Cutting planes from counting electrons and coupling spins: 6 electrons in 6 orbitals of CrF⁺ at 2.80 Å

CrF⁺, with its nuclei 2.80 Å apart along z. We keep 6 electrons in 6 localized ROHF/def2-TZVP orbitals of the quintet, and freeze the other 26. Filled in the mean field: 1 = pz(F). Half filled: 2 = d(Cr), 3 = dxy(Cr), 4 = d′(Cr), 5 = dyz(Cr). Empty: 6 = s(Cr).

H = Σ h_pq E_pq + ½ Σ (pq|rs)(E_pq E_rs − δ_qr E_ps), where E_pq = a_p†a_q + b_p†b_q, and a and b annihilate up and down electrons. Our bounds are for this finite model, defined by these rounded integrals, with h_pq = h_qp, (pq|rs) = (qp|rs) = (rs|pq) and all others zero. All energies are in millihartree.
h11 = −2149, h22 = −3602, h33 = −3590, h44 = −3587, h55 = −3600, h66 = −1990, h12 = 96, h14 = 66, h16 = 31, h24 = −3, h26 = −34, h46 = −35
(11|11) = 693, (11|22) = 221, (11|33) = 214, (11|44) = 217, (11|55) = 220, (11|66) = 256, (22|22) = 830, (22|33) = 764, (22|44) = 748, (22|55) = 759, (22|66) = 321, (33|33) = 821, (33|44) = 771, (33|55) = 758, (33|66) = 321, (44|44) = 820, (44|55) = 780, (44|66) = 320, (55|55) = 824, (55|66) = 321, (66|66) = 253
(12|12) = 4, (13|13) = 1, (14|14) = 2, (15|15) = 1, (16|16) = 63, (23|23) = 30, (24|24) = 36, (25|25) = 34, (26|26) = 6, (34|34) = 25, (35|35) = 32, (36|36) = 6, (45|45) = 21, (46|46) = 6, (56|56) = 6
(11|12) = 26, (11|14) = 17, (11|16) = 153, (11|24) = 5, (11|26) = 14, (11|46) = 10, (22|12) = −33, (22|14) = −20, (22|16) = −46, (22|24) = 1, (22|26) = 8, (22|46) = 9, (33|12) = −29, (33|14) = −20, (33|16) = −47, (33|24) = −17, (33|26) = 6, (33|46) = 7, (44|12) = −29, (44|14) = −22, (44|16) = −47, (44|26) = 7, (44|46) = 7, (55|12) = −31, (55|14) = −22, (55|16) = −47, (55|24) = 14, (55|26) = 9, (55|46) = 8, (66|12) = −4, (66|14) = −3, (66|16) = −2, (66|26) = 2, (66|46) = 2
(12|14) = 2, (12|16) = 12, (12|24) = −2, (12|26) = −2, (13|23) = −1, (13|34) = −1, (13|36) = −2, (14|16) = 9, (14|24) = −2, (14|46) = −2, (15|25) = −2, (15|56) = −2, (16|24) = 1, (16|26) = 4, (16|46) = 3, (23|34) = 10, (24|26) = 2, (24|46) = 1, (25|45) = −8, (25|56) = 2, (45|56) = −1

How far can a lower bound on the energy E of the lowest quintet be raised by linear inequalities that can be derived by hand, with no new matrix conditions? The variational 2-RDM (two-electron reduced density matrix) lower bound, or bootstrap, is a semidefinite program. Its unknowns are the one- and two-body moments (expectation values), and it minimizes ⟨H⟩ under conditions that the true state meets. The moments that it finds, the minimizer, need not be those of any state. They can be taken real, and averaged over spin rotations and the changes of orbitals' signs that leave H unchanged. For an open shell, averaging over rotations makes the program smaller but the bound weaker. We start with the sum rules ⟨N⟩ = 6, ⟨E_pq N⟩ = 6⟨E_pq⟩ and ⟨S²⟩ = 6, and with ⟨O†O⟩ ≥ 0 for every O that removes two electrons (the P condition), adds two (Q) or moves one (G). At each step we try several further conditions, and keep the cheapest that gains at least three quarters as much as the best.

For orbital 1, say, n1 = E11, m1 = 2 − n1, q1 = n1 − 1, S1 is its spin, and z1, s1 and d1 project on zero, single and double occupation. A configuration lists the number of electrons in each orbital. The upper bound comes from a trial state, here the lowest quintet eigenvector, at −11857.291. Its main configurations, with their weights rounded down, are 211110 92.5%, 111111 5.1%, 011112 2.1%, 201111 0.05%, 021111 0.04%. Numbers are computed in floating point unless they are called proved. Proved bounds are rounded outwards. Unproved energies and gains can be off by 1 in their last digit, as we round them so that they add up. Working uses the printed numbers, an expectation value given without working uses the unrounded moments, and a 0 may be a small number rounded.

Step 1. P, Q and G give −11858.777, which leaves a gap of 1.486. We show a few of the moments, rounded, in units of 10⁻⁴. We mostly pick ones that differ a lot from the trial state's, or that a test below depends on.
moment | meaning | trial state | minimizer
d6 | s(Cr) doubly occupied | 215 | 371
m1q3 | holes in pz(F) times excess electrons in dxy(Cr) | 0 | −92
S1·S2 | spin correlation of pz(F) and d(Cr) | −181 | −420
S1·S4 | spin correlation of pz(F) and d′(Cr) | −178 | −340
S5·S6 | spin correlation of dyz(Cr) and s(Cr) | 132 | 261
E61 | an electron from pz(F) to s(Cr) | −2078 | −2133
E31² | a pair from pz(F) to dxy(Cr) | 0 | 11
Against the trial state, the minimizer changes the terms of H that move no electrons by +4.27. Among the others, it saves most on moving an electron from pz(F) to s(Cr) (−2.57), then a pair from pz(F) to s(Cr) (−1.01), then an electron from pz(F) to d(Cr) (−0.91).

To find the numbered tests, we scan thousands of simple inequalities at the minimizer, and pick a few that it breaks, favouring short ones with a large estimated gain. For contrast, we sometimes add one that it meets.

(1) The spin of dyz(Cr) can couple to s(Cr) only while that holds one electron, and S5·S6 is −¾ in a singlet and ¼ in a triplet. So S5·S6 ≤ ¼ s6.
⟨¼ s6 − S5·S6⟩ = ¼(408) − 261 = −159, which is impossible. The trial state gives 0.4.

(2) While s(Cr) holds one electron, the other orbitals have spin 3/2 or 5/2, to make 2 in all. Then S6·S = ½(S² + S6² − (S − S6)²) is 3/2 or −1. So S6·S ≤ (3/2) s6.
⟨S6·S⟩ = ⟨¾ s6 + S1·S6 + S2·S6 + S3·S6 + S4·S6 + S5·S6⟩ = ¾(408) + (−253) + 237 + 242 + 248 + 261 = 1041
⟨(3/2) s6 − S6·S⟩ = (3/2)(408) − 1041 = −429, which is impossible. The trial state gives 68.

(3) An orbital that is empty or doubly occupied acts as a spin ½ (Anderson's pseudospin), which adding a pair flips. W = ¼[(n1 − 1)(n3 − 1) + (E13² + E31²)] is a product of the pseudospins of pz(F) and dxy(Cr). It is ¼ or −¾ if neither is singly occupied, and otherwise 0. So W ≤ ¼(1 − s3).
⟨¼(1 − s3) − W⟩ = ⟨¼ − ¼ q3 − ¼ s3 + ¼ m1q3 − ½ E31²⟩ = 2500 − ¼(13) − ¼(9984) + ¼(−92) − ½(11) = −27.75, which is impossible. The trial state gives 0.

A condition's cost is its number of Lagrange multipliers: one for an equation or inequality, and r(r + 1)/2 for each spin block with r rows, which makes 2034 for P, Q and G. Its gain is the rise in the bound when we add it and solve again.
condition | cost | gain
(1) alone | 1 | 0.101
(2) alone | 1 | 0.333
(3) alone | 1 | 0.004
(2) for every choice of orbitals | 6 | 0.335
(1) for every choice of orbitals | 30 | 0.488
(3) for every choice of orbitals | 30 | 0.007
We keep (1) for every choice of orbitals, and the gap falls to 0.998.

Step 2.
moment | meaning | trial state | minimizer
q3n6 | excess electrons in dxy(Cr) times electrons in s(Cr) | 0 | −38
S1·S3 | spin correlation of pz(F) and dxy(Cr) | −174 | −110
S1·S5 | spin correlation of pz(F) and dyz(Cr) | −173 | −109
E61 | an electron from pz(F) to s(Cr) | −2078 | −2128
E63² | a pair from dxy(Cr) to s(Cr) | 0 | −9

(4) An odd number of electrons in pz(F), d(Cr) and s(Cr) leaves a net spin. With Y = m1 − q2 − n6 and T = S1 + S2 + S6, Y + 2Tz is odd, so its square is at least 1, and averaging over rotations gives 3Y² + 4T² ≥ 3.
⟨Y²⟩ = ⟨1 + m1 + n6 + 2 z1 − s2 + 2 d6 − 2 m1q2 − 2 m1n6 + 2 q2n6⟩ = 10000 + 1095 + 1100 + 2(253) − 9987 + 2(308) − 2(1) − 2(1648) + 2(−11) = 10
⟨T²⟩ = ⟨¾ s1 + ¾ s2 + ¾ s6 + 2 S1·S2 + 2 S1·S6 + 2 S2·S6⟩ = ¾(590) + ¾(9987) + ¾(484) + 2(−252) + 2(−225) + 2(121) ≈ 7584
⟨3Y² + 4T² − 3⟩ = 3(10) + 4(7584) − 30000 = 366, so it holds. The trial state gives 1160.

(5) W = ¼[(n3 − 1)(n6 − 1) + (E36² + E63²)] is a product of the pseudospins of dxy(Cr) and s(Cr). It is ¼ or −¾ if neither is singly occupied, and otherwise 0. So W ≥ −¾(1 − s3).
⟨¾(1 − s3) + W⟩ = ⟨¾ − ¼ q3 − ¾ s3 + ¼ q3n6 + ½ E63²⟩ = 7500 − ¼(1) − ¾(9998) + ¼(−38) + ½(−9) = −12.75, which is impossible. The trial state gives 0.

condition | cost | gain
(5) alone | 1 | 0.005
(2) alone | 1 | 0.000
(2) for every choice of orbitals | 6 | 0.001
(4) for every choice of orbitals | 20 | 0.000
(5) for every choice of orbitals | 30 | 0.013
The last addition has cut the gain of (2) from 0.333 to 0.000. We keep (5) for every choice of orbitals, and the gap falls to 0.985.

Step 3.
moment | meaning | trial state | minimizer
m1q2 | holes in pz(F) times excess electrons in d(Cr) | 6 | −14
S1·S2 | spin correlation of pz(F) and d(Cr) | −181 | −255
S1·S3 | spin correlation of pz(F) and dxy(Cr) | −174 | −109
E61 | an electron from pz(F) to s(Cr) | −2078 | −2127
E21² | a pair from pz(F) to d(Cr) | −10 | −23

(6) W = ¼[(n1 − 1)(n2 − 1) − (E12² + E21²)] is a product of the pseudospins of pz(F) and d(Cr). It is ¼ or −¾ if neither is singly occupied, and otherwise 0. So W ≤ ¼(1 − s2).
⟨¼(1 − s2) − W⟩ = ⟨¼ − ¼ q2 − ¼ s2 + ¼ m1q2 + ½ E21²⟩ = 2500 − ¼(−4) − ¼(9986) + ¼(−14) + ½(−23) = −10.5, which is impossible. The trial state gives 0.5.

A triangle inequality says that the probabilities of an occupation pattern on three spin orbitals and of its opposite have a nonnegative sum.
condition | cost | gain
(6) alone | 1 | 0.016
(2) alone | 1 | 0.000
(2) for every choice of orbitals | 6 | 0.001
(6) for every choice of orbitals | 30 | 0.122
all triangle inequalities | 440 | 0.095
We keep (6) for every choice of orbitals, and the gap falls to 0.863.

One more scan finds no promising inequality that differs much from the earlier tests, so we stop.

Erdahl's T1 condition is ⟨O†O + OO†⟩ ≥ 0 for any sum O of products of three annihilators. The three-body terms cancel. T2 is like T1, but for products of a creator followed by two annihilators. T2′ extends T2 by letting each of its two squares add its own single annihilators, on any of the same orbitals, to O.
These three additions cost 90, and close 42% of the gap. Leaving out each addition in turn would lose 0.502, 0.007 and 0.122. For comparison, P, Q and G would leave 0.008 with all of T1 at a cost of 2695, or 0.000 with all of T2′ at a cost of 30201. On top of all of T2′, our inequalities would add next to nothing.

For the member of the multiplet with Sz = S, which S₊ annihilates, instead of the average over rotations, P, Q and G alone would cost 5772 and leave an energy gap of 0.000.

For the conditions that we kept, the Lagrange multipliers write H as a constant plus terms with nonnegative expectation values (a sum-of-squares certificate, too long to print). Rounding them and the trial state, checking in exact arithmetic and rounding the result outwards proves −11858.155 ≤ E ≤ −11857.290.
Evaluating the certificate in the trial state shows where the remaining gap is, rounded so as to add up: 0.058 in P, 0.072 in Q, 0.713 in G, 0.006 in (1) for every choice of orbitals and 0.014 in (6) for every choice of orbitals. The other condition has under 0.001.